Ground state of 24 particles with the Yukawa repulsion exp(−r)/r on an oblate spheroid

24 identical classical particles lie on the spheroid ρ² + (z/0.5)² = 1 (ρ is the distance from the z axis). Each of the 276 pairs adds v = exp(−r)/r, with r the straight-line distance. Enclose the lowest energy E₀ over all configurations.

Bounds are rounded outwards (lower ones down, upper ones up). Gaps come from the printed bounds.

The tangent in r² at r = 1.44 gives v ≥ 0.36526 − 0.096803r² (rounded outwards). All points lie in a ball of squared radius 1, so Σ_pairs r² ≤ 576, and E₀ ≥ 45.0. A regular 24-gon at ρ = 1 has the distances 0.261, 0.518, 0.765, 1, 1.218, 1.414, 1.587, 1.732, 1.848, 1.932, 1.983, 2. Unrounded, they give v = 2.95, 1.15, 0.608, 0.368, 0.243, 0.172, 0.129, 0.102, 0.0853, 0.0750, 0.0694, 0.0677, so E₀ ≤ 143.7.

The best of 600 numerical descents (point group Cs), with its particles grouped by place on the meridian, and with distances and energies from the unrounded positions:
particles | ρ | z | azimuths φ (°) | nearest r | Σv within
1 | 8×10⁻⁵ | 0.5 | – | 0.678 | 0
5 | 0.666 | 0.373 | 36 108 180 252 324 | 0.56 to 0.57 | 4.0281
13 | 0.99 to 1 | −0.08 to 0.05 | 0 27 56 83 111 138 166 194 222 249 277 304 333 | 0.48 to 0.49 | 28.2608
5 | 0.56 to 0.57 | −0.42 to −0.41 | 0 72 144 216 288 | 0.63 to 0.64 | 5.5013
Pairs between rows add 3.7412 (1 with 2), 3.7776 (1 with 3), 1.5943 (1 with 4), 24.7918 (2 with 3), 7.7392 (2 with 4), 23.6849 (3 with 4). The total, verified and rounded up, gives E₀ ≤ 103.120.

Let K(x, x′) = Σ_m K_m(s, s′) cos m(φ − φ′), s being the place on the meridian. If each K_m is a positive semidefinite form in a few functions of s, then Σ_ij K, with i = j included, is a sum of squares. Subtracting it and sharing the one-body terms among the pairs gives E₀ ≥ 276 min [v − 2K(x, x′) + W(x) + W(x′)] with W = −K(x, x)/23. With functions adapted to the trial configuration above, a semidefinite program picks K at sampled positions, and the minimum is then bounded rigorously on small cells that cover all positions. Its dual, the relaxed optimum, is a pair distribution that no configuration need have. The table gives its (uncertified) particle count and mean z in zones cut midway between the rows above. Gaps are relative to 24a|v′(a)| = 45.1, with a = 0.486 the median nearest distance.
functions for m = 0, 1, … | relaxed optimum | lower bound | gap | seconds
4 2 1 1 1 | 2.43 at 0.48, 0.31 at 0.44, 18.66 at ≈0, 2.6 at −0.48 | 86.5 | 37% | 5.5
6 4 3 2 1 1 | 0.05 at 0.49, 3.34 at 0.44, 17.09 at 0.01, 3.52 at −0.44 | 96.65 | 14% | 5.9
8 6 5 4 3 2 2 1 1 | 0.47 at 0.49, 4.5 at 0.4, 14.21 at ≈0, 4.82 at −0.42 | 101.83 | 2.9% | 7.4
11 9 7 7 6 5 4 3 3 2 1 1 1 | 0.57 at 0.5, 5.23 at 0.38, 12.44 at ≈0, 5.76 at −0.39 | 102.947 | 0.38% | 19
13 11 10 10 9 8 7 6 5 5 4 3 2 2 1 1 1 | 0.58 at 0.5, 5.19 at 0.38, 12.51 at ≈0, 5.72 at −0.4 | 103.014 | 0.24% | 40

A harmonic costs nothing on a thin ring where its own sum vanishes. On the trial's largest row, the unrounded angles give Σ_ij cos m(φ − φ′) = 2×10⁻⁶, 0.0003, 0.01, 1×10⁻⁸, 0.03, 4×10⁻⁶, 6×10⁻⁶, 0.07, 2×10⁻⁹, 0.07, 0.01, 0.0003, 168.36, 0.0002 for m = 1 to 14. Of the best kernel's gap of 0.106 (with shares from unrounded values), 18% is the trial's Σ_ij K, led by m = 0 (12%) and m = 5 (3%). Passing from sampled positions to whole cells loses 47%, and the rest is pairs above the minimum.

The number n of particles with |z| < 0.5 cos(π/8) ≈ 0.462 is 23 in the trial and 22.85 in the best kernel's relaxed optimum. Adding up the table's zones by their means would give 23.42, but the cut runs through a zone. Once n is fixed, pairs with two, one or no particles there can have separate minima. For n = 23 a new kernel gives 253 × 0.37333 + 23 × 0.372664 ≥ 103.023. One more kernel is made for n = 0 to 22 together and one for n = 24 (101 s in all), and each n takes the best bound from any kernel, the earlier ones included:
n | E, at least
0 to 18 | 103.137
19 | 103.110
20 | 103.084
21 | 103.058
22 | 103.032
23 | 103.023
24 | 103.116
Bounds above 103.120 rule out all but n = 19 to 24 for a ground state. In all, 103.023 ≤ E₀ ≤ 103.120, a gap of 0.22% against the tangent's 129%.